Delsarte–Yudin and Cohn–Woo three-point bounds for 35 particles on the sphere S¹³ with the exponential repulsion exp(−1.5r)

N = 35 classical particles lie on the unit sphere in ℝ¹⁴, and r is the chord between two. The energy E sums exp(−1.5r) over all 595 pairs, and E₀ is its minimum.

Bounds are rounded outwards (lower ones down, upper ones up). The percentages that pairs and triples leave or close come from the printed bounds, and shares of the slack are rounded so that they add up.

Write exp(−1.5r) as f(t), with t = x·y = 1 − r²/2. The zonal polynomials of S¹³ are P₁ = t, P₂ = (14t² − 1)/13, P₃ = (16t³ − 3t)/13, P₄ = (96t⁴ − 32t² + 1)/65, … By the addition theorem, each structure factor S_k = 1 + (2/35) Σ_pairs P_k(t) is a sum of squares. For h = Σ c_k P_k,
E = 612.5 c₀ − 17.5 h(1) + Σ_pairs (f − h) + 17.5 Σ_(k≥1) c_k S_k,
so E₀ ≥ 612.5 c₀ − 17.5 h(1) if h ≤ f and c₁, c₂, … ≥ 0.

Where should h touch f? The uniform moments are ⟨t^j⟩ = 0, 1/14, 0, 3/224, … If S₁ to S_m vanished, a particle's 34 partners would have Σ t^j = 35⟨t^j⟩ − 1 = −1, 3/2, −1, −17/32, … up to j = m. Rule m, the Gauss or Radau quadrature for these sums, puts w partners at each root t of a polynomial. As f's derivatives are nonnegative, its Hermite interpolant there is an h ≤ f. Each has c_k ≥ 0, and proves E₀ ≥ 17.5 Σ w f. The last column is the rule's own 1 + Σ w P_(m+1)(t), which no real configuration can make negative. All entries are calculated from the unrounded t and w.
m | polynomial | t (w) | f(t) | lower bound | S_(m+1)
1 | 34t + 1 | −1/34 (34) | 0.1162 | 69.14 | −1.6
2 | (t + 1)(66t − 1) | −1 (1.49), 0.015 (32.51) | 0.04979, 0.1218 | 70.602 | −0.61
3 | 40t² + 26t − 1 | −0.686 (3.1), 0.036 (30.9) | 0.06362, 0.1246 | 70.8538 | 1.8
At m = 4, the rule has a root outside (−1, 1). Rule 3 has S₅ = 0.98, S₆ = 0.87, S₇ = 1.0, S₈ = 1.0, S₉ = 1.0, and nothing negative up to k = 16, so by duality those degrees add nothing.

For an explicit h of degree 3, round the nodes to −0.7, −0.7, 0, 0 (doubled where h is tangent). Calculated unrounded and shown to 6 decimals, f's divided differences are
order 0: 0.062922, 0.062922, 0.119873, 0.119873
order 1: 0.051186, 0.081359, 0.127145
order 2: 0.043104, 0.065408
order 3: 0.031862
h = 0.062922 + 0.051186(t + 0.7) + 0.043104(t + 0.7)² + 0.031862(t + 0.7)²t
= 0.119873 + 0.127145t + 0.087711t² + 0.031862t³
= 0.126138 + 0.133119 P₁ + 0.081446 P₂ + 0.025888 P₃.
Here f − h = (t + 0.7)²t² f⁽⁴⁾(ξ)/24 ≥ 0, h(1) = 0.366591 and E₀ ≥ 70.84.

Could real particles follow rule 3? Call its shells A, B. The polynomials ℓ_a = Σ ℓ_ak P_k that are 1 on shell a and 0 on the others are 0.0504 − 1.3834 P₁, 0.9496 + 1.3834 P₁. Sums of their products would be uniform averages, so a pair in shell c, at t, would carry 35 Σ ℓ_ak ℓ_bk P_k(t)/n_k − ℓ_a(1)δ_bc − ℓ_b(1)δ_ac triangles with the other sides a and b, where n_k = 1, 14 counts harmonics. The table uses the unrounded t and ℓ.
ab on c | Gram determinant | count
AA on A | −1.06 | −0.529
AB on A | 0.091 | 2.626
BB on A | 0.524 | 28.278
AA on B | 0.091 | 0.263
AB on B | 0.524 | 2.833
BB on B | 0.996 | 27.07
The count is negative for AA on A. About one particle, each of its B partners would see others at azimuthal cosines −0.689 (×2.833), 0.035 (×27.07), so (from the unrounded values) their structure factors on S¹² would start 0, 0, 0.09, 1.76, 1, 0.84.

For three distinct particles x, y, z let u = x·y, v = x·z, p = y·z − uv and q = (1 − u²)(1 − v²). The zonal polynomials of the azimuths about x become Q₀ = 1, Q₁ = p, Q₂ = (13p² − q)/12, Q₃ = (5p³ − pq)/4, Q₄ = (85p⁴ − 30p²q + q²)/56, Q₅ = (323p⁵ − 170p³q + 15pq²)/168, … Averaged over triples, M_k[i, j] = 33⟨u^i v^j Q_k⟩ + ⟨u^(i+j) (1 − u²)^k⟩ is positive semidefinite, by the same addition theorem, and the Gram determinant requires q ≥ p². A semidefinite program adds this up to total degree D, and interval arithmetic verifies its bound.
D | moments | nearest shells t (w) with w > 0.06, uncertified | lower bound | seconds
6 | 22 | −1 (0.3), −0.64 (2.8), 0.02 (23.4), 0.09 (7.5) | 70.8720 | 0.1
8 | 40 | −0.79 (1.9), −0.16 (5.9), 0.06 (26), 0.48 (0.1) | 70.9283 | 0.2
10 | 66 | −1 (0.3), −0.77 (1.6), −0.32 (0.8), −0.01 (25.3), 0.18 (6.1) | 70.9423 | 1.3
12 | 101 | …, −0.91 (0.2), −0.74 (1.7), −0.1 (3), 0.01 (26.3), 0.26 (2.7) | 70.94906 | 1.7
14 | 146 | −1 (0.2), −0.75 (1.9), 4×10⁻⁵ (29.3), 0.27 (2.5) | 70.94936 | 4.6
16 | 203 | −1 (0.2), −0.75 (1.9), 3×10⁻⁵ (29.4), 0.27 (2.5) | 70.94938 | 16

The best of 1000 numerical descents has, numerically, the same distances around every particle. Its pairs lie at t = −0.809 (×35), 0 (×525), 0.309 (×35), where f = 0.05766, 0.1199, 0.1715 (at the unrounded t). Its verified energy gives 70.94938 ≤ E₀ ≤ 70.95300. Random positions average 76.084, so the correlation energy (the amount that the upper bound saves) is 5.131. Pairs alone leave 1.9% of the correlation energy. Triples close 18.3% of that at D = 6, 75.1% at D = 8, 89.2% at D = 10, 96.0% at D = 12, 96.3% at D = 14 and 96.4% at D = 16, leaving 0.071%.

At D = 8 the gain over pairs (uncertified) falls to 57% without M₀, 19% without M₁ and 55% without M₂. It stays above 95% without any one of q ≥ p², M₃ and M₄. At D = 16, S₁ to S₅ are 0, 0.0039, 0.0040, 2.1, 0.57 in the relaxed optimum (where 0 means under 10⁻⁴) and 0, 0, 0, 2.1, 0.58 in the trial. On the trial, the certificate's slack comes from M₂ (77%), M₄ (11%), penalized triangles (8%) and smaller terms (4%). No pair's slack can exceed the gap, so interval bounds on it show that a ground state has every r ≥ 0.25.